The Hartree–Fock weight in the triplet As⁻ ion, from energy moments

As⁻ is a free ion. Ĥ is the Coulomb Hamiltonian of 6 electrons (28 more are frozen) in 9 orbitals: 4s² 4p⁴ of Hartree–Fock (ROHF) in aug-cc-pVDZ, and the 5 virtual combinations with the largest summed exchange integrals with them. Its rounded integrals define a finite-basis problem, not the continuum one. Energies are in mEh, with totals counted from E(ROHF) = −2234.154 Eh. The spin-averaged Fock levels are 4s −442, 4p −42/78 and 4d 909/911/912. Percentages are uncertified weights of vectors in excitations i → a of the ROHF determinant (only the largest are listed).

ψ is the lowest of 429 ³B₁g states (in D₂h), with energy E₀. Bound w = |⟨Φ|ψ⟩|², for the ROHF determinant Φ, from its Lanczos coefficients a_k (diagonal) and b_k, which encode its energy moments, and a sharp floor under the second level. Bounds are rounded outwards. Widths are taken from the printed bounds; other table entries, intermediate steps and diagnostics use unrounded values.

As exceptions, (V/D)² and the share of the slack come from the printed numbers.

The second ³B₁g level (89% 4s → 4d), rounded down, is β = 843. A verified Cholesky factorization of Ĥ − β plus a rank-one term proves that only ψ lies below it (this step needs the whole matrix, and is not timed below). So w is Φ's whole weight below 843. These are the heaviest excitations in ψ, each with the norm V and mean energy D of its part of ĤΦ, and the first-order weight (V/D)² (all uncertified):
excitation | coupling V | energy D | (V/D)² | weight in ψ
4s → 4d | 169 | 1138 | 0.022 | 0.020
4p² → 4d² | 194 | 1536 | 0.016 | 0.013
4s² → 4d² | 89 | 2096 | 0.0018 | 0.0020
4s 4p² → 4d³ | 0 | – | 0 | 0.00036
4s² 4p² → 4d⁴ | 0 | – | 0 | 2.7×10⁻⁵

Their V² make up nearly all of the variance, b₁² = 272.09². With a₁ = 0, Cantelli's inequality gives w ≥ 843²/(843² + 272.09²) ≈ 0.905. Next, a₂ = 1503.60, so the Ritz values are 751.8 ∓ √(751.8² + 272.09²) = −47.72 and 1551.32. As E₀ is below the first, averaging (Ĥ − 1551.32)² in Φ gives w ≤ (272.09² + 1551.32²)/1599.04² ≈ 0.971 (Gauss). For the other side, the pivots of the Lanczos matrix minus β start from d₁ = −843, with d₂ = 1503.60 − 843 + 272.09²/843 = 748.4. Closing the chain with a* = β + b₂²/d₂ = 843 + 430.25²/748.4 = 1090.3 makes β an eigenvalue, with the levels −53.1, 843 and 1804 (Gauss–Radau) and the lowest eigenvector (1, −0.1951, 0.0734). No spectrum with these moments has less weight below β (Chebyshev–Markov–Stieltjes), so w ≥ 1/(1 + 0.1951² + 0.0734²) ≈ 0.958.

Repeating this for 5 steps (0.5 ms to find a_k and b_k), the lowest levels also enclose E₀ (Lehmann, Ritz). The last column uses the uncertified w = 0.96432:
k | a_k | b_k | d_k | a* | E₀ ≥ | E₀ ≤ | w ≥ | w ≤ | width/(1 − w)
1 | 0 | 272 | −843 | 755 | −87.9 | 0 | 0.905 | 1 | 2.7
2 | 1504 | 430 | 748 | 1090 | −53.1 | −47.7 | 0.958 | 0.971 | 0.36
3 | 2164 | 790 | 1074 | 1424 | −51.02 | −50.35 | 0.9636 | 0.9657 | 0.059
4 | 2204 | 845 | 780 | 1760 | −50.85 | −50.74 | 0.96417 | 0.96459 | 0.012
5 | 2774 | 848 | 1015 | 1551 | −50.822 | −50.808 | 0.964296 | 0.964364 | 0.0019

At k = 3, 34% of the slack is in the lower bound, whose spectrum puts 0.011 at 843. The true second level has 0.0026, and the heaviest excited levels have 0.0026 at 843 (89% 4s → 4d), 0.011 at 1063 (76% 4s → 4d) and 0.016 at 1542 (90% 4p² → 4d²), uncertified. Lowering β to 396 or 128 would leave w ≥ 0.9595 or 0.938. Knowing E₀ = −50.82 would give Eckart's w ≥ 843/893.82 ≈ 0.943, and Gordon's w ≤ 1/(1 + (50.82/272.09)²) ≈ 0.967, and then [0.9632, 0.9647] at k = 2, [0.96420, 0.96436] at k = 3 and [0.964304, 0.964328] at k = 4.